One electron on the bare nuclei of C₂H₄FNO (SMILES NC(F)C=O)

The 9 nuclei of C₂H₄FNO are fixed by this idealized Z-matrix, in bohr and degrees:
N1
C2 N1 2.75
F3 C2 2.55 N1 107
C4 C2 2.85 N1 111 F3 120
O5 C4 2.35 C2 125 N1 20
H6 N1 1.95 C2 107 F3 −50
H7 N1 1.95 C2 107 F3 −160
H8 C2 2.05 N1 111 H6 −170
H9 C4 2.1 C2 115 N1 −165
One nonrelativistic electron in ℝ³ has H = −½Δ − Σ Zᵢ/rᵢ in atomic units. We enclose the deepest levels of this ion, C₂H₄FNO³⁹⁺.

Bounds are rounded outwards (lower ones down, upper ones up). Percentages come from the printed numbers.

Near a nucleus Z, the other 8 attract by Φ + U₁ + U₂ + …, where the multipole Uₗ has the angular mean square (Mₗrˡ)²/(2l+1), so M₁ is the field. Its 1s level should be near e = −Z²/2 − Φ. Distances are shown rounded, but all sums use them unrounded.
N1: Φ = 6/2.75 + 9/4.26 + 6/4.62 + 8/5.28 + 2×1/1.95 + 1/3.98 + 1/6.48 ≈ 8.540, so e ≈ −33.040. The fields, 0.79 from C2, 0.50 from F3, 0.29 from O5, 0.28 from C4 and 4 more, combine to M₁ = 1.61; M₂ = 0.299 and M₃ = 0.186.
C2: Φ = 7/2.75 + 9/2.55 + 6/2.85 + 8/4.62 + 2×1/3.81 + 1/2.05 + 1/4.19 ≈ 11.164, so e ≈ −29.164. The fields, 1.4 from F3, 0.93 from N1, 0.74 from C4, 0.38 from O5 and 4 more, combine to M₁ = 1.02; M₂ = 0.359 and M₃ = 0.379.
F3: Φ = 7/4.26 + 6/2.55 + 6/4.43 + 8/6.48 + 1/4.48 + 1/5.87 + 1/3.78 + 1/4.94 ≈ 7.446, so e ≈ −47.946. The fields, 0.92 from C2, 0.39 from N1, 0.31 from C4, 0.19 from O5 and 4 more, combine to M₁ = 1.79; M₂ = 0.468 and M₃ = 0.146.
C4: Φ = 7/4.62 + 6/2.85 + 9/4.43 + 8/2.35 + 1/5.10 + 1/4.67 + 1/3.99 + 1/2.1 ≈ 10.197, so e ≈ −28.197. The fields, 1.4 from O5, 0.74 from C2, 0.46 from F3, 0.33 from N1 and 4 more, combine to M₁ = 1.19; M₂ = 0.713 and M₃ = 0.339.
O5: Φ = 7/5.28 + 6/4.62 + 9/6.48 + 6/2.35 + 1/5.58 + 1/4.47 + 1/5.69 + 1/3.85 ≈ 7.405, so e ≈ −39.405. The fields, 1.1 from C4, 0.28 from C2, 0.25 from N1, 0.21 from F3 and 4 more, combine to M₁ = 1.82; M₂ = 0.538 and M₃ = 0.202.

Cutting space into disjoint balls and their exterior, with Neumann conditions, lowers every level. For a nucleus alone in a ball of radius d, the slopes of hydrogen's regular s and p solutions at Zd give floors, in units of Z²: F (d = 1.1) has its first two levels above −0.501×81 and −0.142×81; O (d = 1.1) has its first two levels above −0.501×64 and −0.151×64; N (d = 0.8) has its first two levels above −0.503×49 and −0.181×49; C (d = 0.9) has its first two levels above −0.504×36 and −0.183×36; H (d = 0.5) has no level under −3.056. In C2's ball the others attract by at most Σ Z/(distance − 0.9) ≈ 7/1.85 + 9/1.65 + 6/1.95 + 8/3.72 + 2×1/2.91 + 1/1.15 + 1/3.29, which rounds up to 16.4. The exterior's potential is harmonic, so it is lowest on some ball's surface. For each ball, here are that attraction, the floors under its first two levels, and the floor under the potential on its surface.
ball | others | first | second | surface
N1 | 11.3 | −36.0 | −20.2 | −20.1
C2 | 16.4 | −34.6 | −23.0 | −23.1
F3 | 10.8 | −51.4 | −22.4 | −19.0
C4 | 14.7 | −32.9 | −21.3 | −21.4
O5 | 11.0 | −43.1 | −20.7 | −18.3
H6 (the worst H) | 12.6 | −15.7 | – | −14.6
So at most 5 levels lie under ρ = −23.1, set by C2's surface, and the ground energy is at least −51.4, against −800 for the united atom.

With that count, Temple's lower bound lies about σ²/(−23.1 − e) under the energy of a trial function with variance σ². A plain 1s has σ² ≈ M₁²/Z² + 9M₂²/2Z⁴ + 45M₃²/Z⁶. The factor 1 + Σ Uₗ(1/(lZ²) + r/((l+1)Z)), over l ≤ L, cancels those multipoles and gains about 9M₁²/4Z⁴ + 15M₂²/2Z⁶ + 525M₃²/8Z⁸.
N1: σ² ≈ 1.61²/49 + 0.299²/534 + 0.186²/2614 ≈ 0.053, and with every remainder bounded it is at most 0.054, costing 0.054/9.94 = 0.0054. Polarizing gains 0.0024 + 5.7×10⁻⁶ + 3.9×10⁻⁷, and leaves σ² ≤ 0.00032, 6.8×10⁻⁵, 5.1×10⁻⁵ for L = 1, 2, 3.
C2: σ² ≈ 1.02²/36 + 0.359²/288 + 0.379²/1037 ≈ 0.029, and with every remainder bounded it is at most 0.030, costing 0.030/6.06 = 0.0050. Polarizing gains 0.0018 + 2.1×10⁻⁵ + 5.6×10⁻⁶, and leaves σ² ≤ 0.00060, 0.00023, 5.0×10⁻⁵ for L = 1, 2, 3.
F3: σ² ≈ 1.79²/81 + 0.468²/1458 + 0.146²/11810 ≈ 0.040, and with every remainder bounded it is at most 0.040, costing 0.040/24.8 = 0.0016. Polarizing gains 0.0011 + 3.1×10⁻⁶ + 3.2×10⁻⁸, and leaves σ² ≤ 0.00021, 1.2×10⁻⁵, 9.2×10⁻⁶ for L = 1, 2, 3.
C4: σ² ≈ 1.19²/36 + 0.713²/288 + 0.339²/1037 ≈ 0.041, and with every remainder bounded it is at most 0.042, costing 0.042/5.10 = 0.0082. Polarizing gains 0.0025 + 8.2×10⁻⁵ + 4.5×10⁻⁶, and leaves σ² ≤ 0.0021, 0.00024, 8.4×10⁻⁵ for L = 1, 2, 3.
O5: σ² ≈ 1.82²/64 + 0.538²/910 + 0.202²/5825 ≈ 0.052, and with every remainder bounded it is at most 0.053, costing 0.053/16.3 = 0.0033. Polarizing gains 0.0018 + 8.3×10⁻⁶ + 1.6×10⁻⁷, and leaves σ² ≤ 0.00047, 3.8×10⁻⁵, 2.7×10⁻⁵ for L = 1, 2, 3.

Lehmann's method treats the 5 functions together: if (H−λ)(H−ρ) is negative on the span of m of them, m levels lie between λ and ρ. Terms between sites are bounded by Cauchy–Schwarz. This and Ritz's upper bounds take 0.6 s of interval arithmetic. The table has each level's enclosure without polarization, its widths before rounding as L grows, and the best enclosure.
level | near | L=0 | widths at L=1, 2, 3 | best | width/Φ
1 | F3 | [−47.9472, −47.9455] | 8×10⁻⁶, 4×10⁻⁷, 3×10⁻⁷ | [−47.9466206, −47.9466201] | 7×10⁻⁶%
2 | O5 | [−39.4083, −39.4049] | 3×10⁻⁵, 2×10⁻⁶, 1×10⁻⁶ | [−39.406836, −39.406834] | 3×10⁻⁵%
3 | N1 | [−33.0456, −33.0401] | 3×10⁻⁵, 6×10⁻⁶, 4×10⁻⁶ | [−33.042629, −33.042623] | 7×10⁻⁵%
4 | C2 | [−29.1688, −29.1638] | 0.0001, 4×10⁻⁵, 8×10⁻⁶ | [−29.165677, −29.165668] | 8×10⁻⁵%
5 | C4 | [−28.2048, −28.1966] | 0.0004, 5×10⁻⁵, 2×10⁻⁵ | [−28.19919, −28.19916] | 0.0003%

The C levels spread over at least 0.966, from C2 up to C4. To more digits C4's e is in [−28.1966316, −28.1966315], so level 5 lies between 0.00252 and 0.00256 below it. The balls' −51.4 was 7.2% too low.